Two-sided bounds on the three lowest triplet M = 0⁺ levels of charges −1, −1, +2 with masses 1, 1, ∞ in a plane

Particles 1, 2 and 3 have charges −1, −1, +2 and masses 1, 1, ∞, and move in a continuous plane, with 1/r potentials. The first two are identical, with spin ½. With ħ = 1,
H = p₁²/2 + p₂²/2 − 2/r₁ − 2/r₂ + 1/r₁₂,
where r₁ and r₂ are measured from particle 3.
The triplet M = 0⁺ sector has angular momentum 0, even parity under reflection and antisymmetry in the positions of 1 and 2. Its continuum starts at E∞ = −8, the 1s energy of the pair (1, 3). Enclose its lowest levels E₁ ≤ E₂ ≤ E₃, relative to the binding energies Bₖ = E∞ − Eₖ.

Bounds and the final ranges are rounded outwards (lower ends down, upper ends up). Gaps, shortfalls and percentages come from the printed numbers, unless stated otherwise.

Dropping the repulsion. Removing the positive term 1/r₁₂ lowers every level and leaves the hydrogenic energies −2/(n₁ − ½)² − 2/(n₂ − ½)², of which those with both particles above 1s lie in the continuum. So E₁ ≥ −8.8889 (1s2s), E₂ ≥ −8.3200 (1s3s), E₃ ≥ −8.1633 (1s4s) and E₄ ≥ −8.0988 (1s5s). These products are antisymmetrized. The radial functions begin 1s ∝ exp(−4r), 2s ∝ (1 − (8/3)r) exp(−(4/3)r), 3s ∝ (1 − 3.2r + 1.28r²) exp(−0.8r), 4s ∝ (1 − (24/7)r + 1.96r² − 0.249r³) exp(−(4/7)r) and 5s ∝ (1 − (32/9)r + 2.37r² − 0.468r³ + 0.0260r⁴) exp(−(4/9)r).

Bazley's projection. Part of the repulsion can be put back: summed over the lowest j of these states, Cauchy–Schwarz gives 1/r₁₂ ≥ Σ |m⟩(D⁻¹)ₘₙ⟨n| with Dₘₙ = ⟨m|r₁₂|n⟩. For 1s2s, 1s3s, 1s4s and 1s5s,
D ≈ [1.77, −0.554, −0.238, −0.145; −0.554, 4.76, −1.37, −0.571; −0.238, −1.37, 9.25, −2.51; −0.145, −0.571, −2.51, 15.3],
D⁻¹ ≈ [0.595, 0.0798, 0.0308, 0.0137; 0.0798, 0.233, 0.0410, 0.0162; 0.0308, 0.0410, 0.121, 0.0216; 0.0137, 0.0162, 0.0216, 0.0696],
whose diagonal keeps 85%, 84%, 82% and 76% of their mean repulsions 0.699, 0.279, 0.148 and 0.0918. Adding such a matrix, unrounded, to the j energies and diagonalizing gives the bounds below, for some of the j tried. States left out keep their energies, and are named in brackets where they set a bound.
j | up to | E₁ ≥ | E₂ ≥ | E₃ ≥ | E₄ ≥
1 | 1s2s | −8.3250 | −8.3200 (1s3s) | −8.1633 (1s4s) | −8.0988 (1s5s)
2 | 1s3s | −8.3246 | −8.1633 (1s4s) | −8.0988 (1s5s) | −8.0811
3 | 1s4s | −8.3235 | −8.1002 | −8.0988 (1s5s) | −8.0662 (1s6s)
4 | 1s5s | −8.3230 | −8.1002 | −8.0662 (1s6s) | −8.0477
5 | 1s6s | −8.3227 | −8.1002 | −8.0479 | −8.0474 (1s7s)
6 | 1s7s | −8.3226 | −8.1001 | −8.0479 | −8.0356 (1s8s)
7 | 1s8s | −8.3225 | −8.1001 | −8.0479 | −8.0280
9 | 1s10s | −8.3223 | −8.1001 | −8.0479 | −8.0280

Temple and Lehmann. Take the bound on E₄ as ρ = −8.028. No level lies between E₃ and ρ, so (H − E₃)(H + 8.028) ≥ 0. Any ψ with ⟨H⟩ < −8.028 and variance σ² then gives E₃ ≥ ⟨H⟩ − σ²/(−8.028 − ⟨H⟩). Temple's bound uses the third Rayleigh–Ritz function, and Lehmann's the function that maximizes the right-hand side, among
ψ = P(Ω) exp(−4r₁ − 0.22r₂) + P(Ω − 2) exp(−4r₁ − 0.94r₂) + P(Ω − 2) exp(−4.6r₁ − 4.6r₂) − (1 ↔ 2),
where each P(n) is a polynomial of degree n in r₁, r₂, r₁₂ (absent for n < 0). In a plane 1/r isn't square-integrable, so ‖Hψ‖ is finite only if the poles cancel. P is therefore restricted so that each term has the logarithmic slopes −4 in r₁, −4 in r₂ and 1 in r₁₂ at every contact where it doesn't vanish. The last is only a convenience, skipped for equal exponents, since the exchange term puts a node at r₁₂ = 0. The first that qualifies is, to three digits,
(1 − 3.78r₂ + r₁₂ − 3.78r₂r₁₂) exp(−4r₁ − 0.22r₂) − (1 ↔ 2).
For φ = exp(−4r₁ − 0.22r₂), with θᵢ the angle at particle i,
Hφ/φ ≈ −8.0242 − 1.89/r₂ + 1/r₁₂,
[H, r₁₂]φ/φ ≈ −1/r₁₂ + 4 cos θ₁ + 0.22 cos θ₂,
so a factor 1 + r₁₂ cancels φ's pole at r₁₂ = 0. In ψ the exchange term adds a node there, which changes that factor to 1 + (1/3)r₁₂. The table gives the Ritz upper bound, that function's variance, the two lower bounds, and the gap from Lehmann to Ritz.
Ω | terms | Ritz | σ² | Temple | Lehmann | gap/B₃ | seconds
3 | 9 | −8.0376 | 0.0167 | −9.8 | −8.065 | 0.60 | 0.3
4 | 23 | −8.0451 | 0.00954 | −8.61 | −8.0485 | 0.074 | 0.6
5 | 51 | −8.0458 | 0.00130 | −8.119 | −8.0479 | 0.046 | 1
6 | 93 | −8.04594 | 3.70e-5 | −8.0481 | −8.04662 | 0.015 | 2
7 | 152 | −8.04594127 | 1.27e-6 | −8.046013 | −8.045967 | 5.6e-4 | 3
8 | 230 | −8.04594130 | 2.77e-8 | −8.0459429 | −8.04594224 | 2.0e-5 | 5
At Ω = 4, by the unrounded values, Lehmann gives up about 0.011 in ⟨H⟩ to cut σ² from 0.00954 to 9.20e-5. Interval arithmetic certifies −8.04594224 ≤ E₃ ≤ −8.04594130, and the upper bound gives the scale B₃ ≈ 0.04594.

Uncertified moments of three trial functions for E₃:
function | Ritz, Ω = 4 | Lehmann, Ω = 4 | Ritz, Ω = 8
⟨r₁⟩ = ⟨r₂⟩ | 8.731 | 13.98 | 8.349
⟨r₁₂⟩ | 17.21 | 27.71 | 16.45
⟨1/r₁₂⟩ | 0.08070 | 0.03857 | 0.08465

Level 2. The lower bound on E₃, rounded down, now serves as ρ = −8.046, with
ψ = P(Ω) exp(−4r₁ − 0.68r₂) + P(Ω − 2) exp(−4.6r₁ − 4.6r₂) − (1 ↔ 2). Its first term has Hφ/φ ≈ −8.2312 − 1.66/r₂ + 1/r₁₂.
Ω | terms | Ritz | σ² | Temple | Lehmann | gap/B₂ | seconds
2 | 2 | −7.115 | 15.5 | – | – | – | 0.05
3 | 9 | −8.087 | 0.0139 | −8.43 | −8.22 | 1.4 | 0.1
4 | 21 | −8.093 | 0.0104 | −8.32 | −8.144 | 0.54 | 0.1
5 | 42 | −8.09448 | 4.63e-4 | −8.1041 | −8.0992 | 0.050 | 0.3
6 | 72 | −8.09457 | 7.73e-5 | −8.0962 | −8.09501 | 0.0047 | 0.5
7 | 113 | −8.0945829 | 3.70e-6 | −8.094660 | −8.094607 | 2.5e-4 | 1
8 | 166 | −8.09458358 | 3.97e-7 | −8.0945918 | −8.0945853 | 1.8e-5 | 3
9 | 233 | −8.094583616 | 3.05e-8 | −8.09458425 | −8.09458382 | 2.2e-6 | 5
Up to Ω = 2 the Ritz value exceeds −8.046, so no lower bound is given. So −8.09458382 ≤ E₂ ≤ −8.094583616, and the upper bound gives the scale B₂ ≈ 0.09458.

What mattered for E₂. With the space at Ω = 7 restricted in one way at a time, the unrounded bounds lie this far from the unrounded Ritz value at Ω = 9, in units of B₂:
restriction | terms | Ritz above | Lehmann below
full space | 113 | 6.5e-6 | 2.4e-4
without exp(−4.6r₁ − 4.6r₂) | 97 | 9.4e-6 | 0.0024
Lifting the cusp conditions, at the price of an infinite variance, takes the Ritz excess from 0.0010 to 4.9e-4 at Ω = 5 (63 terms), from 8.8e-5 to 3.8e-5 at Ω = 6 (97 terms) and from 6.5e-6 to 2.6e-6 at Ω = 7 (142 terms).

Level 1. The lower bound on E₂, rounded down, now serves as ρ = −8.095, with
ψ = P(Ω) exp(−4r₁ − 1.1r₂) + P(Ω − 2) exp(−4.6r₁ − 4.6r₂) − (1 ↔ 2). Its first term has Hφ/φ ≈ −8.605 − 1.45/r₂ + 1/r₁₂.
Ω | terms | Ritz | σ² | Temple | Lehmann | gap/B₁ | seconds
2 | 2 | −8.2845 | 0.1658 | −9.16 | −9.16 | 3.0 | 0.03
3 | 9 | −8.2944 | 0.0377 | −8.49 | −8.363 | 0.23 | 0.05
4 | 21 | −8.2959 | 0.00159 | −8.3039 | −8.2998 | 0.013 | 0.09
5 | 42 | −8.295961 | 7.63e-5 | −8.29635 | −8.29614 | 6.0e-4 | 0.2
6 | 72 | −8.295963 | 6.24e-6 | −8.295995 | −8.295985 | 7.4e-5 | 0.5
7 | 113 | −8.29596372 | 3.78e-7 | −8.2959657 | −8.2959650 | 4.3e-6 | 0.9
8 | 166 | −8.295963727 | 1.135e-7 | −8.29596430 | −8.29596408 | 1.2e-6 | 2
9 | 233 | −8.295963728 | 3.22e-8 | −8.29596389 | −8.295963828 | 3.4e-7 | 4
At Ω = 3, by the unrounded values, Lehmann gives up about 0.0030 in ⟨H⟩ to cut σ² from 0.0377 to 0.0139. So −8.295963828 ≤ E₁ ≤ −8.295963728, and the upper bound gives the scale B₁ ≈ 0.2960.

Lehmann's bound on E₁ at Ω = 7, with other proved values of ρ, each rounded down, and its shortfall from the upper bound −8.295963728:
level that ρ bounds, and how | ρ | E₁ ≥ | shortfall/B₁
E₂, Bazley, j = 2 | −8.164 | −8.2959657 | 6.7e-6
E₂, Bazley, j = 9 | −8.101 | −8.2959651 | 4.6e-6
E₂, as above | −8.095 | −8.2959650 | 4.3e-6
Lehmann's method can also skip a level. Bazley gives E₃ ≥ −8.048, and if (H − E)(H + 8.048) is negative on a two-dimensional space, then two levels lie in between, so E₁ > E. At Ω = 7 that gives E₁ ≥ −8.2959648, and cuts the shortfall from 4.3e-6 to 3.6e-6 B₁.

Bazley's slack. At j = 9, with an eigenvector of about 0.947 1s2s − 0.314 1s3s − 0.062 1s4s − 0.029 1s5s + …, the bound E₁ ≥ −8.3223 falls short of the best upper bound by 0.089 B₁. By the unrounded bounds, adding the single state 2s3s recovers 0.0018% of the shortfall and 2p3p 0.81%. These gains needn't add, and these states together recover 0.83%.

What follows. Far out, the outer particle feels −1/r, so B = 0.5/ν² defines an effective quantum number ν. The last 3 columns show how far each lower bound falls short of the best upper one, divided by that level's scale.
k | Bₖ | ν | no repulsion | Bazley | Lehmann
1 | 0.295963728 to 0.295963828 | 1.299 to 1.300 | 2.0 | 0.089 | 3.4e-7
2 | 0.094583616 to 0.094583820 | 2.299 to 2.300 | 2.4 | 0.058 | 2.2e-6
3 | 0.04594130 to 0.04594224 | 3.298 to 3.300 | 2.6 | 0.043 | 2.0e-5